Barta's bound for the XXZ model on a 10-site fragment of the simple cubic lattice

For 10 spins 1/2, H = Σ (SᵢˣSⱼˣ + SᵢʸSⱼʸ + 0.5 SᵢᶻSⱼᶻ) over 13 bonds: 1–2, 1–3, 1–6, 2–7, 3–8, 4–5, 4–6, 4–9, 5–7, 6–7, 6–8, 6–10, 9–10. Bound the lowest energy E with total Sᶻ = 0, and the step from E to the lowest energy with Sᶻ = 1.

Bounds are rounded outwards (lower ones down, upper ones up) unless marked “about”, and the stars' minima are rounded down. Errors and the step's range come from the printed bounds.

Rotating the sublattice {1,4,7,8,10} by π about z (Marshall) makes every exchange element −1/2, so E ≥ min Hψ/ψ for any ψ > 0 on the 252 configurations with 5 spins down. If a counts antiparallel bonds, ψ = 1 has Hψ/ψ = 1.625 − 0.75a. As a is at most 13 and averages 13×2×5×5/(10×9) = 65/9, −8.125 ≤ E ≤ −3.791.

Take ψ = tᵃ with t = 1.19. Exchanging an antiparallel bond's spins adds −½t^(the change in a) to the diagonal energy. The worst configuration at each a:
a | configurations | down spins of the worst | Hψ/ψ
13 | 2 | {2,3,5,6,9} | −1.625 − ½(2t⁻² + 6t⁻³ + 2t⁻⁵ + 3t⁻⁶) ≥ −5.059
11 | 4 | {2,5,6,8,9} | −1.125 − ½(t² + t⁻¹ + 2t⁻² + 5t⁻³ + 2t⁻⁴) ≥ −4.942
10 | 16 | {1,5,6,8,9} | −0.875 − ½(t + 2 + 3t⁻¹ + 2t⁻² + 2t⁻³) ≥ −5.031
9 | 26 | {1,2,5,8,9} | −0.625 − ½(t² + 2t + 1 + 4t⁻¹ + t⁻²) ≥ −5.057
8 | 56 | {2,3,4,7,9} | −0.375 − ½(3t² + t + 1 + 3t⁻¹) ≥ −4.855
7 | 62 | {1,4,5,6,8} | −0.125 − ½(2t³ + t² + 2t + 1 + t⁻¹) ≥ −4.629
6 | 52 | {1,2,3,4,9} | 0.125 − ½(t⁴ + t³ + 3t² + t) ≥ −4.440
5 | 26 | {4…8} | 0.375 − ½(t⁴ + 3t³ + t²) ≥ −3.864
4 | 8 | {1,2,3,5,7} | 0.625 − ½(2t⁴ + t³ + t²) ≥ −2.931
So E ≥ −5.059. Raising t worsens the row a = 9, and lowering it a = 13. Numerically, those values of a hold 15% and 11% of the true state's weight.

For comparison, a star of d bonds with Sᶻ = m has its lowest level at −Δ/4 − ½√((d+1)²/4 + (Δ² − 1)m²) if |m| ≤ (d − 1)/2, where Δ = 0.5 is the zz coupling. Its polarized states, at Δd/4, lie higher. H is the sum of the stars of 2 and 5 bonds around {2,3,5,6,9}, with the minima −0.125 − ½√(1.5² − 0.75×0.5²) and −0.125 − 6/4, so E ≥ −4×0.844 − 1.625 = −5.001.

The eigenvector certifies −4.52207 ≤ E ≤ −4.52206. Barta's and Rayleigh's bounds, each optimized, with parameters counted after symmetry and errors relative to that upper end:
  tᵃ (1 parameter): −5.057 (12%) and −4.360 (3.6%)
  a factor per bond (7 parameters): −4.789 (5.9%) and −4.473 (1.1%)
  + pairs at distance 2 (16 parameters): −4.630 (2.4%) and −4.5135 (0.19%)
  + all pairs (19 parameters): −4.597 (1.7%) and −4.5195 (0.057%)
Rayleigh's best t is about 1.292, and at its unrounded value Barta's bound is about −5.6.

With 4 spins down, such functions give [−4.319, −4.1877]. So by them alone the step lies between −4.319 + 4.5195 = 0.2005 and −4.1877 + 4.597 = 0.4093. That sector's eigenvector certifies [−4.19486, −4.19485], and the two eigenvectors narrow the difference to [0.3272, 0.32722].